⁵⁸Zn in the f7/2–p3/2–f5/2–p1/2 shell model with a Gaussian force, spin 0

⁵⁸Zn is modelled as ten protons outside an inert ⁴⁸Ca core, in the finite basis of the orbits 0f7/2, 1p3/2, 0f5/2 and 1p1/2 at ε = 0, 3.5, 4.7 and 6 MeV. They interact only through the force v exp(−r₁₂²/(0.8 b)²), for oscillator orbitals of length b, with v = −40 MeV in spin singlets and 0 MeV in triplets. Bound E, the lowest of the 468 levels with spin I = 0.

Bounds are rounded outwards (lower ones down, upper ones up). Gaps come from the printed numbers, and each set of other percentages is rounded to sum to 100%, counting any unlisted rest.

Some diagonal elements of the interaction V, in MeV:
f7/2–f7/2, J = 0, 2, 4, 6: −1.91, −0.66, −0.33, −0.22
f7/2–p3/2, J = 2…5: −0.97, −0.11, −0.35, 0
f7/2–f5/2, J = 1…6: 0, −0.16, 0, −0.37, 0, −1.33
p3/2–p3/2, J = 0, 2: −1.57, −0.46
p3/2–f5/2, J = 1…4: 0, −0.16, −0.06, −0.63
f5/2–f5/2, J = 0, 2, 4: −1.43, −0.47, −0.20
Between J = 0 pairs in f7/2, p3/2, f5/2, p1/2, V ≈ [−1.91, −0.68, −1.66, −0.48; −0.68, −1.57, −0.59, −1.11; −1.66, −0.59, −1.43, −0.42; −0.48, −1.11, −0.42, −0.78].

Average over all determinants of (f7/2)⁸ (p3/2)². Pair counts times means of the unrounded V are 28·(−0.395) for f7/2–f7/2, 16·(−0.274) for f7/2–p3/2 and 1·(−0.645) for p3/2–p3/2. With Σε = 7, this centroid, taken without regard to spin, is −9.09.

H is the sum over 45 pairs of V + (ε₁ + ε₂)/9, whose lowest eigenvalues are at least −3.535 (J = 0), −1.986 (J = 2), −1.314 (J = 4) and −1.129 (J = 6). So E ≥ 45·(−3.535) ≥ −159.08. By Yang's bound one pair state holds at most 10·12/(2·20) = 3 pairs, so filling the multiplets gives E ≥ 3·(−3.535) + 15·(−1.986) + 27·(−1.314) ≥ −75.88.

Minimizing ⟨H⟩ over two-body density matrices that obey necessary conditions gives a lower bound. Coupled to good angular momentum, the matrix has 94 entries, with ⟨I²⟩ = 0. D, Q and G require ⟨O†O⟩ ≥ 0 for O = aa, a†a† and a†a, and T1 and T2 require ⟨O†O + OO†⟩ ≥ 0 for a†a†a† and a†a†a, in blocks labelled by the rank of O. Where a row's optimum clearly violates a block not yet imposed, one is named.
conditions | blocks, largest size | E ≥ | gap | violated eigenvalue | time
D | 7, 8 | −106.375 | 3447% | G(1): −4.4 | 40 ms
DQ | 14, 8 | −105.810 | 3426% | G(1): −4.0 | 60 ms
DG | 15, 13 | −12.540 | 26% | Q(0): −0.21 | 0.2 s
DQG | 22, 13 | −12.166 | 12% | T1(3/2): −0.026 | 0.2 s
+T1 | 31, 28 | −12.081 | 9.0% | T2(3/2): −0.010 | 0.5 s
+T2 | 41, 89 | −11.859 | 0.95% | – | 4 s
From above, seniority 0 (22 states, 20 ms) gives −11.690 and diagonalization (17,276 states, 2 s) gives −11.833. So −11.859 ≤ E ≤ −11.833 MeV, with the lower bound from the +T2 row, whose own certificate isn't printed. Gaps to that upper bound are shares of 2.743 MeV, the trial state's gain below the centroid.

In the trial state, the DQG certificate's squares make up its gap of 0.333 MeV (G 65%, Q 28%, D 7%). Of its 8 G blocks, these matter most. Listed, from unrounded values, are the lowest eigenvalue at the DQ optimum, the MeV lost if the block is dropped, its squares' value in the trial state, and the main transitions in its leading square (where that is well determined).
block | eigenvalue | loss | value | transitions
(1) | −4.00 | 20 | 0.04 | –
(3) | −4.00 | 1.0 | 0.07 | 65% f7/2→f7/2, 15% p3/2→f7/2, 8% p1/2→f7/2
(2) | −4.00 | 0.33 | 0.07 | 57% f5/2→f7/2, 21% p3/2→f7/2, 10% p1/2→p3/2
(4) | −2.38 | 0.073 | 0.02 | 67% f5/2→f7/2, 19% p1/2→f7/2, 5% p3/2→f7/2
(5) | −2.38 | 0.021 | 0.01 | 86% f7/2→f7/2, 13% p3/2→f7/2

The orbits' occupations (uncertified), and the number of pairs in the fullest J = 0 state:
optimum | f7/2 | p3/2 | f5/2 | p1/2 | pairs
DQ | 4.00 | 2.00 | 3.00 | 1.00 | 26.43
DQG | 7.72 | 1.18 | 1.02 | 0.08 | 1.39
+T1 | 7.72 | 1.19 | 1.01 | 0.07 | 1.44
+T2 | 7.76 | 1.09 | 1.08 | 0.07 | 1.44
seniority 0 | 7.76 | 1.00 | 1.16 | 0.07 | 1.50
diagonalization | 7.77 | 1.10 | 1.06 | 0.07 | 1.44

With ⟨H⟩ ≤ −11.83 added, the last rung proves that the lowest state has, on average, 7.66 to 7.84 nucleons in f7/2, 0.82 to 1.37 in p3/2, 0.79 to 1.36 in f5/2 and 0.03 to 0.13 in p1/2. So p3/2 holds at least 0.63 fewer than the 2 of simple filling.